A waveguide of width 5 with two bulges

x | 0 | 3 | 5 | 6 | 7 | 10 | 12 | 14 | 16 | 18
ceiling | 5 | 3 | 5 | 8 | 7 | 6 | 8 | 5 | 3 | 5
floor | 0 | 0 | 0 | 0 | 0 | 0 | 0 | 0 | 0 | 0

Two hard walls run straight between these heights, and level beyond them. Bound the eigenvalues λₙ of −∇² below the continuum.

Bounds are rounded outwards (lower ones down, upper ones up). Gaps and percentages come from the printed numbers.

The continuum's edge is π²/25 = 0.3947842. A cross-section of width w costs at least V = π²/w², so the lowest level of −f″ + Vf is a lower bound. Trial states f(x) times the local transverse ground state instead see W = V + (π²(a² + ab + b²)/3 + (a − b)²/4)/w², where a and b are the floor's and ceiling's slopes. So every level of −f″ + Wf is an upper bound (Born–Huang).

x | w | a, b | Ww²
0 to 3 | 5 to 3 | 0, −2/3 | 31π²/27 + 1/9 = 11.44
3 to 5 | 3 to 5 | 0, 1 | 4π²/3 + 1/4 = 13.41
5 to 6 | 5 to 8 | 0, 3 | 4π² + 9/4 = 41.73
6 to 7 | 8 to 7 | 0, −1 | 4π²/3 + 1/4 = 13.41
7 to 10 | 7 to 6 | 0, −1/3 | 28π²/27 + 1/36 = 10.26
10 to 12 | 6 to 8 | 0, 1 | 4π²/3 + 1/4 = 13.41
12 to 14 | 8 to 5 | 0, −3/2 | 7π²/4 + 9/16 = 17.83
14 to 16 | 5 to 3 | 0, −1 | 4π²/3 + 1/4 = 13.41
16 to 18 | 3 to 5 | 0, 1 | 4π²/3 + 1/4 = 13.41

At the energy edge − κ², the solution that decays on the left starts with f′/f = κ. By Sturm, a level lies lower exactly if f has a node or ends with f′/f < −κ. In unit steps, integrate with each step's least V at κ = 0.38, and with its largest W at κ = 0. The integration carries unrounded values.

to x | w there | least V | f′/f | largest W | f′/f
1 | 13/3 | 0.395 | 0.380 | 0.609 | 0.200
2 | 11/3 | 0.526 | 0.469 | 0.851 | 0.509
3 | 3 | 0.734 | 0.631 | 1.271 | 0.855
4 | 4 | 0.617 | 0.613 | 1.490 | 1.021
5 | 5 | 0.395 | 0.474 | 0.838 | 0.744
6 | 8 | 0.154 | 0.251 | 1.669 | 1.081
7 | 7 | 0.154 | 0.121 | 0.274 | 0.449
8 | 20/3 | 0.201 | 0.063 | 0.231 | 0.187
9 | 19/3 | 0.222 | 0.032 | 0.256 | 0.034
10 | 6 | 0.246 | 0.027 | 0.285 | −0.077
11 | 7 | 0.201 | −0.022 | 0.372 | −0.108
12 | 8 | 0.154 | −0.124 | 0.274 | −0.263
13 | 13/2 | 0.154 | −0.256 | 0.422 | −0.320
14 | 5 | 0.234 | −0.368 | 0.713 | −0.044
15 | 4 | 0.395 | −0.355 | 0.838 | 0.357
16 | 3 | 0.617 | −0.041 | 1.490 | 0.927
17 | 4 | 0.617 | 0.297 | 1.490 | 1.031
18 | 5 | 0.395 | 0.339 | 0.838 | 0.746

The first ends above −0.38 with no node, so no level is below 0.2503. The second fails to show binding. These and finer steps give these levels, where with V only the first is a bound:

step | levels with V | with W
1 | 0.2540 | unbound
1/4 | 0.2760 | 0.3736
1/32 | 0.2831 | 0.3645

Cutting off a lead 1.5 widths down with a Robin wall of coefficient κ leaves a tail that costs at least its threshold minus κ². So λₙ is at least the smaller of that and the cut region's n-th level, which finite elements bound by Lehmann–Goerisch. The same functions, with tails that decay at the rate κ, give upper bounds. Binding is the edge minus the upper bound.

n | κ | lower | upper | binding/edge | gap/binding
1 | 0.277 | 0.318026 | 0.318028 | 19.4% | 0.0026%

Neumann cuts at x = 0 and 18 leave level 2 at or above 0.5325, so exactly one level lies below the edge. Of the binding energy of λ₁, in steps of 1/32, V gives 146%, and W gives 39%.